Choosing moments to bound the energy of a 12-site piece of the triangular lattice in the Hubbard model

The sites, with one orbital each, lie on a triangular grid:

 1   2
   3   4       5   6
 7   8   9  10  11
      12

The 19 nearest-neighbour bonds are 1–2–3–4, 5–6, 7–8–9–10–11, 1–3, 2–4, 3–7, 3–8, 4–8, 4–9, 5–10, 5–11, 6–11, 8–12 and 9–12. The Hamiltonian is H = −t Σ hᵢⱼ + U Σ nᵢ↑nᵢ↓, where hᵢⱼ = Σσ (c†ᵢσ cⱼσ + h.c.) hops along a bond. Here t = −1 and U = 2, so energies are in units of |t|.

E₀ is the lowest energy of this finite lattice model with 10 electrons. Which of 11 families of constraints raise a lower bound on it most?

Bounds are rounded outwards (lower ones down, upper ones up), and in the table of candidates, shares between 1.5% and 2% are rounded down. Unless stated otherwise, gaps and percentages come from the printed numbers.

The one-electron levels are −2.155, −1.838, −1.638, −1.207, −1 (twice), 0, 0.061, 0.744, 1.761, 2.630 and 3.642, so 10 free electrons leave an open shell, with two in the two orbitals at −1, at a total of −15.68. With the interaction, the best determinant found, with Sᶻ = 1, gives E₀ ≤ −11.7428, and a Lanczos vector of spin 1 over 627,264 determinants gives E₀ ≤ −12.2636. Their difference, 0.5208, serves as the correlation energy.

A ground state makes the matrix ⟨A†B⟩ positive semidefinite for A, B in any list of operators, and has ⟨A†(Σnᵢ − 10)⟩ = 0, so the least ⟨H⟩ under these conditions is a lower bound. The first list has 1, cᵢσ, nᵢ, nᵢ↑nᵢ↓, cᵢ↑cᵢ↓, the spins Sᵢ and their adjoints. Averaging over spin rotations and the symmetry (5↔11) leaves 413 unknown moments, and the bound is −15.4849. No state has the optimal moments found. They make site 3 empty, single and double with probabilities p₀ = 0.000, p₁ = 1.000 and p₂ = 0.000, for which Cauchy–Schwarz limits √(⟨h₁₃⟩² + ⟨h₂₃⟩² + ⟨h₃₄⟩² + ⟨h₃₇⟩² + ⟨h₃₈⟩²) to √(8p₁)(√p₀ + √p₂) = 0.00, yet they have √(0.917² + 0.833² + 0.459² + 1.212² + 0.653²) = 1.91.

At site 2 the equations of motion are
  [c₂↑, H] = c₁↑ + c₃↑ + c₄↑ + 2n₂↓c₂↑,
  [n₂↓c₂↑, H] = 2n₂↓c₂↑ + (n₂↓c₁↑ − S⁻₂c₁↓ + c†₁↓c₂↑c₂↓) + (n₂↓c₃↑ − S⁻₂c₃↓ + c†₃↓c₂↑c₂↓) + (n₂↓c₄↑ − S⁻₂c₄↓ + c†₄↓c₂↑c₂↓).
They suggest some of these 11 candidates, each taken together with adjoints, spin-rotated images and i ↔ j:
- Hubbard operators: nᵢ↓cᵢ↑ on the 12 sites
- bond hops: c†ᵢσ cⱼσ′ on the 19 bonds
- bond pairs: cᵢσ cⱼσ′ on the 19 bonds
- spin-dressed electrons: Sᶻᵢcⱼ↑ + S⁻ᵢcⱼ↓ on the 19 bonds
- charge-dressed electrons: nᵢcⱼ↑ on the 19 bonds
- pair-dressed holes: c†ⱼ↓cᵢ↑cᵢ↓ on the 19 bonds
- spin-3/2 operators: S⁺ᵢcⱼ↓ on the 19 bonds
- distant spin dressings: Sᶻᵢcₖ↑ + S⁻ᵢcₖ↓ on the 18 pairs i, k two bonds apart
- two-site density matrices: ρ ⪰ 0 on the 19 bonds
- three-site density matrices: ρ ⪰ 0 on the 32 connected triples
- stationarity conditions: ⟨[H, A†B]⟩ = 0, true of any eigenstate, for A and B of the form cᵢ↑ or nᵢ↓cᵢ↑

Each round tries every candidate left. The table gives the share of the remaining gap that it closes, and the best is kept. A row ends when its family is kept, and too large means over 3500 moments. Nothing tried in round 4 reaches 2%, so we stop there. Figures for sets whose bounds aren't printed use unrounded values.

candidate | round 1 | round 2 | round 3 | round 4
Hubbard operators | 71%
bond hops | 64% | 19% | 3% | too large
bond pairs | 17% | 0% | 0% | too large
spin-dressed electrons | 0% | 62%
charge-dressed electrons | 22% | 21% | 22%
pair-dressed holes | 22% | 7% | 12% | too large
spin-3/2 operators | 0% | 0% | 0.4% | too large
distant spin dressings | 0% | 7% | too large | too large
two-site density matrices | 19% | 15% | 1% | 1%
three-site density matrices | 54% | 32% | 18% | too large
stationarity conditions | 0% | 1% | 1% | 1.7%

round | added | moments | largest block | seconds for the kept set | E₀ ≥ | gap/correlation energy
1 | Hubbard operators | 580 | 22 | 0.2 | −13.1928 | 178%
2 | spin-dressed electrons | 1626 | 55 | 1.8 | −12.6130 | 67%
3 | charge-dressed electrons | 3331 | 88 | 13 | −12.5376 | 53%

The spin-dressed electrons work together with the Hubbard operators: they raise the bound by under 0.001 in round 1, but by 0.5798 in round 2. Once the Hubbard operators are in, the gain from bond hops falls from 2.068 to 0.173. Leaving one family out of the final set multiplies its gap by 5.6 (Hubbard operators), 2.7 (spin-dressed electrons) and 1.28 (charge-dressed electrons).

Here are some uncertified moments of the optima found, beside the symmetry-averaged trial state's. Spin correlations are left out where the energy needn't fix them yet.

moment | round 1 | round 2 | round 3 | trial state
⟨n₁⟩ | 0.741 | 0.730 | 0.724 | 0.696
⟨n₂⟩ | 0.870 | 0.870 | 0.872 | 0.899
⟨n₃⟩ | 1.013 | 1.056 | 1.056 | 1.106
⟨n₄⟩ | 0.772 | 0.771 | 0.772 | 0.757
⟨n₅⟩ | 0.857 | 0.821 | 0.823 | 0.813
⟨n₁↑n₁↓⟩ | 0.044 | 0.048 | 0.050 | 0.059
⟨n₂↑n₂↓⟩ | 0.072 | 0.100 | 0.104 | 0.135
⟨n₃↑n₃↓⟩ | 0.164 | 0.226 | 0.226 | 0.267
⟨n₄↑n₄↓⟩ | 0.072 | 0.085 | 0.088 | 0.094
⟨n₅↑n₅↓⟩ | 0.032 | 0.055 | 0.059 | 0.060
⟨h₁₂⟩ | −0.939 | −0.801 | −0.799 | −0.784
⟨h₁₃⟩ | −0.865 | −0.953 | −0.950 | −0.948
⟨h₂₃⟩ | −0.620 | −0.663 | −0.661 | −0.749
⟨h₂₄⟩ | −0.906 | −0.917 | −0.927 | −0.924
⟨h₃₄⟩ | −0.505 | −0.512 | −0.510 | −0.488
⟨S₁·S₂⟩ | – | −0.059 | −0.064 | −0.050
⟨S₁·S₃⟩ | – | −0.152 | −0.137 | −0.117
⟨S₂·S₃⟩ | – | −0.040 | −0.035 | −0.059
⟨S₂·S₄⟩ | – | −0.120 | −0.124 | −0.120

The mean occupations per one-electron orbital, each rounded on its own, are:

level | round 1 | round 2 | round 3 | trial state
−2.155 | 1.945 | 1.966 | 1.954 | 1.948
−1.838 | 1.879 | 1.946 | 1.935 | 1.940
−1.638 | 1.816 | 1.905 | 1.895 | 1.921
−1.207 | 1.581 | 1.590 | 1.630 | 1.913
−1.000 | 1.261 | 1.146 | 1.142 | 1.010
0.000 | 0.096 | 0.092 | 0.085 | 0.062
0.061 | 0.109 | 0.081 | 0.088 | 0.071
0.744 | 0.031 | 0.056 | 0.058 | 0.055
1.761 | 0.013 | 0.034 | 0.035 | 0.032
2.630 | 0.004 | 0.020 | 0.020 | 0.020
3.642 | 0.005 | 0.018 | 0.016 | 0.017

With the multipliers checked in interval arithmetic, the families kept give −12.5376 ≤ E₀ ≤ −12.2636. For other values of U, here is the bracket with the first list and Hubbard operators, and the share of it that one more family closes. Families that would need 1800 moments or more in the original model are left out.

U | −8 | −2 | 1 | 4 | 8 | 16
E₀ ≤ | −45.035 | −21.301 | −13.807 | −10.113 | −8.177 | −7.014
E₀ ≥ | −46.651 | −22.036 | −14.238 | −12.008 | −11.117 | −10.523
bond hops | 9% | 17% | 24% | 16% | 16% | 12%
bond pairs | 0% | 0% | 0% | 0.1% | 0% | 0%
spin-dressed electrons | 17% | 33% | 67% | 60% | 63% | 66%
charge-dressed electrons | 57% | 44% | 29% | 22% | 30% | 42%
pair-dressed holes | 25% | 17% | 10% | 6% | 4% | 2%
spin-3/2 operators | 0% | 0% | 0% | 0% | 0% | 0%
distant spin dressings | 3% | 6% | 10% | 15% | 15% | 12%
two-site density matrices | 11% | 11% | 16% | 17% | 31% | 47%
stationarity conditions | 1% | 1% | 0.3% | 3% | 2% | 1%